A four-state model of the dipole moment μ_z of AsN, bounded by hand

AsN has a bond of 1.61 Å, with z pointing from As to N. Take the Coulomb Hamiltonian Ĥ of 10 electrons (30 more are frozen) in 8 orbitals: 8σ² 9σ² 10σ² 4π⁴ of Hartree–Fock (RHF) in cc-pVTZ, and the 3 virtual combinations closest to the STO-3G space. A is the dipole moment μ_z, Σqz over all charges q, about the centre of nuclear charge (in D).

Keep only the RHF determinant Φ and the normalized parts 4π² → 5π² of ĤΦ, 4π → 5π of AΦ and 10σ 4π → 5π 11σ of ĤΦ. In that order, rounding defines a finite model. With rows separated by semicolons, the energy above Φ's, in 0.01 Eh, is
H = [0, 28, 0, 22; 28, 92, 4, 25; 0, 4, 58, 2; 22, 25, 2, 123],
and A = −3.415 + 0.1B, with
B = [0, 0, 70, 0; 0, 26, 85, 0; 70, 85, 13, 44; 0, 0, 44, 24].
Enclose ⟨B⟩ in the lowest eigenvector ψ of H, whose eigenvalue is E₀. Bounds are rounded outwards.

The bounds on s² and 2sΔ, and the second proof's energy U, are rounded up before they are used. Widths and the percentage come from the printed numbers.

Without its first row and column, H has Gershgorin discs that start at 92 − 4 − 25 = 63, 58 − 4 − 2 = 52 and 123 − 25 − 2 = 96. By interlacing, its second eigenvalue is at least β = 52. The discs of B give −186 ≤ B ≤ 212. A trial vector with mean energy U and variance σ² is within an angle of ψ whose sine s obeys s² ≤ σ²/(σ² + (β − U)²). If B has mean b and variance Δ² in it, splitting ψ along and across it gives b − 2sΔ − s²(b + 186) ≤ ⟨B⟩ ≤ b + 2sΔ + s²(212 − b).

Φ itself has U = b = 0, σ² = 28² + 22² = 1268 and Δ² = 70² = 4900. So s² ≤ 1268/(1268 + 52²) ≈ 0.320, 2sΔ ≤ 79.2, and ⟨B⟩ lies in [−139, 148].

First-order perturbation theory gives (1, −28/92, 0/58, −22/123), and 20 times that rounds to v = (20, −6, 0, −4). Then v·v = 452, Hv = (−256, −92, −32, −202) and Bv = (0, −156, 714, −96), so U = −3760/452 ≈ −8.3186, σ² = 115828/452 − U² ≈ 187.06, b = 1320/452 ≈ 2.920 and Δ² = 543348/452 − b² ≈ 1194. So s² ≤ 187.06/(187.06 + 60.319²) ≈ 0.0489, 2sΔ ≤ 15.3, and ⟨B⟩ lies in [−22, 29].

Correcting each entry but the first by its residual over H_ii − U gives (20, −6 + 141.9/100.3, 32/66.3, −4 + 235.3/131.3), and 5 times that rounds to v = (100, −23, 2, −11). Then v·v = 10654, Hv = (−886, 417, 2, 276) and Bv = (140, −428, 4587, −176), so U = −101223/10654 ≈ −9.50094, σ² = 1035065/10654 − U² ≈ 6.8849, b = 34954/10654 ≈ 3.281 and Δ² = 21274329/10654 − b² ≈ 1986. So s² ≤ 6.8849/(6.8849 + 61.501²) ≈ 0.00182, 2sΔ ≤ 3.81, and ⟨B⟩ lies in [−0.9, 7.5].

A second proof needs no gap. If H + λB − L is positive, its mean in ψ gives λ⟨B⟩ ≥ L − E₀ ≥ L − U, with U = −9.5 from the last v. Each L is just under the lowest eigenvalue of H + λB, found numerically, at the best of 12 round λ of each sign. For λ = 0.05 and L = −9.453 that matrix is [9.453, 28, 3.5, 22; 28, 102.753, 8.25, 25; 3.5, 8.25, 68.103, 4.2; 22, 25, 4.2, 133.653]. Eliminating from the last row up, exactly but shown rounded, leaves [5.8317, 23.8849, 2.8087; 23.8849, 98.0767, 7.4644; 2.8087, 7.4644, 67.971], then [5.7156, 23.5764; 23.5764, 97.257], and finally 5.7156 − 23.5764²/97.257 ≈ 0.0004. All pivots are positive, so ⟨B⟩ ≥ (−9.453 + 9.5)/0.05 = 0.94.

For λ = −0.05 and L = −9.78 that matrix is [9.78, 28, −3.5, 22; 28, 100.48, −0.25, 25; −3.5, −0.25, 67.13, −0.2; 22, 25, −0.2, 131.58]. Eliminating from the last row up, exactly but shown rounded, leaves [6.1016, 23.82, −3.4666; 23.82, 95.73, −0.212; −3.4666, −0.212, 67.1297], then [5.9226, 23.8091; 23.8091, 95.7294], and finally 5.9226 − 23.8091²/95.7294 ≈ 0.001. All pivots are positive, so ⟨B⟩ ≤ (−9.78 + 9.5)/(−0.05) = 5.6.

The second proof's interval is 1.8 times narrower than the first proof's best. Together they put ⟨B⟩ in [0.94, 5.6], and this model's ⟨A⟩ in [−3.321, −2.855] D. Diagonalization (uncertified) gives E₀ = −9.548, a second eigenvalue of 57.6 against β = 52, and ⟨B⟩ = 3.276, of whose size the width is 142%. With all ¹A₁ states of these orbitals, ⟨A⟩ would be −3.08; the bounds cover neither the truncation nor the rounding.